Density-matrix bounds for vinylallene (C₅H₆) as the C1–C2 bond stretches, (8e, 8o)

The model geometry is Cs, with these bond lengths in Å: C1–C2 1.33; C2–C3 1.45; C3–C4 1.31; C4–C5 1.29; C1–H1 1.08; C1–H2 1.08; C2–H3 1.08; C3–H4 1.08; C5–H5, C5–H6 1.08. Angles: C3–C4–C5 180°, C4–C3–C2 123°, C1–C2–C3 123°, H4–C3–C2 117°, H3–C2–C3 116°, H1–C1–C2 122°, H2–C1–C2 122°, H5–C5–C4 122°. Dihedrals: H5–C5–C3–C2 −90°, C4–C3–C2–C1 180°, H4–C3–C2–C1 0°, H3–C2–C3–C4 0°, H1–C1–C2–C3 0°, H2–C1–C2–C3 180°. From there C1–C2 is set to r = 1.1, 1.33, 1.6, 1.9, 2.3, 2.7 and 3.3 Å, the pieces moving rigidly. At each point H is the Coulomb Hamiltonian of 8 electrons in the 8 natural orbitals of a ¹A′ CASSCF/6-31G solution, with 14 inner orbitals (12 a′, 2 a″) kept full. This finite model is defined by its integrals in double precision, and its lower bounds say nothing about the continuum.

Orbitals at 1.33 Å (Cs labels; main atomic weights):
1 (a′): σ(C1–C2, C2–C3); C2 2s 39%, C3 2p 28%, C1 2p 12%
2 (a′): σ(C1–C2, C2–C3); C2 2p 44%, C1 2p 21%, C3 2p 12%
3 (a′): σ(C2–H3); C2 2p 51%, H3 1s 34%
4 (a″): π(C1–C2); C1 2p 51%, C2 2p 47%
5 (a″): π*(C1–C2); C2 2p 48%, C1 2p 48%
6 (a′): σ*(C2–H3); H3 1s 44%, C2 2s 34%
7 (a′): σ*(C1–C2); C2 2p 35%, C1 2p 22%, C1 2s 20%
8 (a′): σ*(C2–C3); C2 2p 41%, C3 2p 25%, C3 2s 18%

E(r) is H's lowest singlet eigenvalue, in millihartree (mEh) from −192.677 hartree. The correlation energy will mean its depth below the restricted Hartree–Fock solution of H that is reached from Φ, the closed-shell determinant of these orbitals with most weight in that state. How do the lower bounds hold up along this path, and do MP2 or coupled cluster fall below them?

Energy bounds are rounded outwards (lower ones down, upper ones up), and MP2, CCSD and CCSD(T) energies towards E. The bounds' gaps, and the percentages that follow, come from the printed numbers.

⟨H⟩ is linear in the one- and two-electron density matrices (the moments), so its minimum under conditions that every state obeys is a lower bound, here certified in interval arithmetic. The minimizing moments are called the optimum. With annihilators a, occupations n = a†a and their total N, ⟨B†B⟩ ≥ 0 for any linear combination B of monomials aa (D), a†a† (Q) or a†a (G). For aaa (T1) or a†aa (T2), the three-electron terms cancel in ⟨B†B + BB†⟩ ≥ 0. The moments are spin-invariant, and obey the sum rules ⟨X(N − 8)⟩ = ⟨XS_z⟩ = 0 for X = 1 or a†a.

Full CI gives the trial state Ψ (¹A′), which is numerically exact, so the gaps below are the lower bounds' own slack.
r | natural occupations | weight of Φ | correlation energy | E ≤
1.1 Å | 1.99 1.98 1.98 1.96 0.04 0.02 0.02 0.01 | 0.96 | 80.2 | 22.081
1.33 Å | 1.98 1.98 1.98 1.93 0.07 0.02 0.02 0.02 | 0.94 | 97.7 | −97.730
1.6 Å | 1.98 1.98 1.96 1.86 0.14 0.04 0.02 0.02 | 0.89 | 124 | −61.430
1.9 Å | 1.98 1.98 1.92 1.71 0.29 0.08 0.02 0.02 | 0.81 | 160 | 18.931
2.3 Å | 1.98 1.98 1.79 1.43 0.57 0.22 0.02 0.02 | 0.62 | 221 | 100.647
2.7 Å | 1.98 1.98 1.53 1.18 0.82 0.47 0.02 0.02 | 0.42 | 245 | 139.566
3.3 Å | 1.98 1.98 1.23 1.05 0.95 0.77 0.02 0.02 | 0.26 | 257 | 155.405

Lower bounds, with each gap as a share of the correlation energy:
r | DQ | DQG | DQG+T1 | DQG+T1+T2
1.1 Å | −301 (403%) | 9.65 (16%) | 19.24 (3.5%) | 21.886 (0.24%)
1.33 Å | −487 (398%) | −113.23 (16%) | −101.41 (3.8%) | −98.045 (0.32%)
1.6 Å | −523 (372%) | −79.65 (15%) | −66.43 (4.0%) | −62.007 (0.47%)
1.9 Å | −557 (360%) | −2.4 (13%) | 12.57 (4.0%) | 17.908 (0.64%)
2.3 Å | −657 (343%) | 79.4 (9.6%) | 94.06 (3.0%) | 99.364 (0.58%)
2.7 Å | −724 (352%) | 119.67 (8.1%) | 134.05 (2.3%) | 138.753 (0.33%)
3.3 Å | −792 (369%) | 139.64 (6.1%) | 151.62 (1.5%) | 155.034 (0.14%)
mean seconds | 0.2 | 0.4 | 0.9 | 7.4

Next is the DQG optimum, uncertified. An eigenvalue is the least value of a condition's mean square over B with coefficients of norm 1 (– if above −10⁻⁵).
r | DQG gap | largest difference from Ψ's occupations | T1 eigenvalue | T2 eigenvalue | gap closed by T1
1.1 Å | 12.431 | 0.0048 | −0.0050 | −0.0079 | 77%
1.33 Å | 15.50 | 0.0073 | −0.0076 | −0.011 | 76%
1.6 Å | 18.22 | 0.013 | −0.010 | −0.013 | 73%
1.9 Å | 21.331 | 0.010 | −0.014 | −0.021 | 70%
2.3 Å | 21.247 | 0.032 | −0.018 | −0.032 | 69%
2.7 Å | 19.896 | 0.038 | −0.041 | −0.068 | 72%
3.3 Å | 15.765 | 0.048 | −0.053 | −0.090 | 76%

At 1.33 Å, Ψ has the leading weights |22220000⟩ 0.938, |22202000⟩ 0.028, |22020200⟩ 0.0038 (digits are occupations of that point's natural orbitals, in order). The DQG optimum violates T1, for example on orbitals 1 [σ(C1–C2, C2–C3)], 4 [π(C1–C2)] and 5 [π*(C1–C2)]. For B = a₅↑a₄↑a₁↑ (braces are anticommutators), {B†, B} = n₁↑n₄↑n₅↑ + (1−n₁↑)(1−n₄↑)(1−n₅↑) = 1 − n₁↑ − n₄↑ − n₅↑ + n₁↑n₄↑ + n₁↑n₅↑ + n₄↑n₅↑ has the mean 0.0008 in Ψ, but −0.0010 in that optimum. Alone, this inequality gives E ≥ −113.17, closing 0.4% of the gap.

That optimum also violates T2, for example on orbitals 1 [σ(C1–C2, C2–C3)], 4 [π(C1–C2)] and 8 [σ*(C2–C3)]. Take B₁ = a†₁↓a₈↓a₄↑ and B₂ = a†₄↓a₈↓a₁↑.
rounded mean of | Ψ | DQG
{B₁†, B₁} = (1−n₁↓)n₄↑n₈↓ + n₁↓(1−n₄↑)(1−n₈↓) = n₁↓ − n₁↓n₄↑ − n₁↓n₈↓ + n₄↑n₈↓ | 0.0365 | 0.0386
{B₂†, B₂} = n₁↑(1−n₄↓)n₈↓ + (1−n₁↑)n₄↓(1−n₈↓) | 0.0029 | −0.0002
{B₁†, B₂} = −[n₈↓ + (1−n₈↓)]a†₄↑a†₄↓a₁↓a₁↑ = −a†₄↑a†₄↓a₁↓a₁↑ | −0.0033 | −0.0062
The last column's −0.0002 for B₂ is already impossible, and the cross term makes it worse. For B = B₁ + 4B₂, ⟨B†B + BB†⟩ = 0.0386 − 16×0.0002 − 8×0.0062 = −0.0142, against 0.0565 in Ψ. Alone, this 2×2 block gives E ≥ −113.21, closing 0.1% of the gap.

At 1.9 Å, where the DQG gap is largest in mEh, Ψ has the leading weights |22220000⟩ 0.808, |22202000⟩ 0.118, |22111100⟩ 0.028. The DQG optimum violates T2, for example on orbitals 3 [σ(C1–C2)], 5 [π*(C1–C2)] and 6 [σ*(C1–C2)]. Take B₁ = a†₃↓a₆↑a₃↑ and B₂ = a†₅↓a₆↑a₅↑.
rounded mean of | Ψ | DQG
{B₁†, B₁} = n₃↑(1−n₃↓)n₆↑ + (1−n₃↑)n₃↓(1−n₆↑) = n₃↓ − n₃↑n₃↓ + n₃↑n₆↑ − n₃↓n₆↑ | 0.0106 | 0.0053
{B₂†, B₂} = n₅↑(1−n₅↓)n₆↑ + (1−n₅↑)n₅↓(1−n₆↑) | 0.0032 | −0.0013
{B₁†, B₂} = [n₆↑ + (1−n₆↑)]a†₃↑a†₅↓a₅↑a₃↓ = a†₃↑a†₅↓a₅↑a₃↓ | 0.0033 | 0.0058
The last column's −0.0013 for B₂ is already impossible, and the cross term makes it worse. For B = B₁ − B₂, ⟨B†B + BB†⟩ = 0.0053 − 0.0013 − 2×0.0058 = −0.0076, against 0.0072 in Ψ. Alone, this 2×2 block gives E ≥ −2.2, closing 0.9% of the gap.

That optimum also violates T1, for example on orbitals 4 [π(C1–C2)], 5 [π*(C1–C2)] and 6 [σ*(C1–C2)]. Take B₁ = a₆↓a₅↑a₄↑ and B₂ = a₆↑a₅↑a₄↓.
rounded mean of | Ψ | DQG
{B₁†, B₁} = n₄↑n₅↑n₆↓ + (1−n₄↑)(1−n₅↑)(1−n₆↓) = 1 − n₄↑ − n₅↑ − n₆↓ + n₄↑n₅↑ + n₄↑n₆↓ + n₅↑n₆↓ | 0.0109 | 0.0084
{B₂†, B₂} = n₄↓n₅↑n₆↑ + (1−n₄↓)(1−n₅↑)(1−n₆↑) | 0.0023 | −0.0003
{B₁†, B₂} = [n₅↑ + (1−n₅↑)]a†₄↑a†₆↓a₆↑a₄↓ = a†₄↑a†₆↓a₆↑a₄↓ | 0.0030 | 0.0059
The last column's −0.0003 for B₂ is already impossible, and the cross term makes it worse. For B = B₁ − 2B₂, ⟨B†B + BB†⟩ = 0.0084 − 4×0.0003 − 4×0.0059 = −0.0164, against 0.0081 in Ψ. Alone, this 2×2 block gains next to nothing.

At 3.3 Å, Ψ has the leading weights |22220000⟩ 0.261, |22202000⟩ 0.228, |22111100⟩ 0.223. The DQG optimum violates T1, for example on orbitals 3 [σ(C1–C2)], 4 [π(C1–C2)], 5 [π*(C1–C2)] and 6 [σ*(C1–C2)]. Take B₁ = a₅↑a₃↓a₃↑ and B₂ = a₆↑a₄↓a₃↑.
rounded mean of | Ψ | DQG
{B₁†, B₁} = n₃↑n₃↓n₅↑ + (1−n₃↑)(1−n₃↓)(1−n₅↑) = 1 − n₃↑ − n₃↓ − n₅↑ + n₃↑n₃↓ + n₃↑n₅↑ + n₃↓n₅↑ | 0.375 | 0.463
{B₂†, B₂} = n₃↑n₄↓n₆↑ + (1−n₃↑)(1−n₄↓)(1−n₆↑) | 0.152 | 0.030
{B₁†, B₂} = [n₃↑ + (1−n₃↑)]a†₃↓a†₅↑a₆↑a₄↓ = a†₃↓a†₅↑a₆↑a₄↓ | −0.236 | −0.174
In the last column the cross term's size exceeds the Cauchy–Schwarz limit √(0.463×0.030) = 0.118. For B = B₁ + 2B₂, ⟨B†B + BB†⟩ = 0.463 + 4×0.030 − 4×0.174 = −0.113, against 0.039 in Ψ. Alone, this 2×2 block, the better of two tried, gives E ≥ 139.84, closing 1.3% of the gap.

MP2, CCSD (iterated from the CISD amplitudes) and CCSD(T) are floating-point values for the same H, on the restricted Hartree–Fock solution that Φ relaxes to. A value below a lower bound is marked with the first rung that shows it. A – means that the method was not run, the reference being too poor, or did not converge. Unmarked values lie above E.
r | HOMO–LUMO gap (hartree) | MP2 | CCSD | CCSD(T)
1.1 Å | 0.87 | 38.4 | 22.43 | 22.216
1.33 Å | 0.65 | −77.5 | −97.12 | −97.44
1.6 Å | 0.49 | −36.1 | −60.15 | −60.62
1.9 Å | 0.37 | 49.7 | 21.6 | 20.83
2.3 Å | 0.28 | 194.1 | 108.3 | 67.3 < DQG
2.7 Å | 0.30 | 342.4 | – | –
3.3 Å | 0.34 | 379.3 | – | –
CCSD(T) is below this H's exact energy at 2.3 Å, by at least 99.364 − 67.3 = 32.064 mEh (15% of the correlation energy).

One point's lower bound and another's upper bound enclose E(3.3 Å) − E(1.33 Å), which the trial energies put at 253.135.
conditions | at least | at most | width over that
DQG | 139.64 − (−97.730) = 237.37 | 155.405 − (−113.23) = 268.635 | 12%
DQG+T1 | 151.62 − (−97.730) = 249.35 | 155.405 − (−101.41) = 256.815 | 2.9%
DQG+T1+T2 | 155.034 − (−97.730) = 252.764 | 155.405 − (−98.045) = 253.45 | 0.27%
DQG proves that 1.33 Å is the lowest of these points in this orbital space, whereas DQ cannot rule out 1.1 Å, 1.6 Å, 1.9 Å, 2.3 Å, 2.7 Å or 3.3 Å.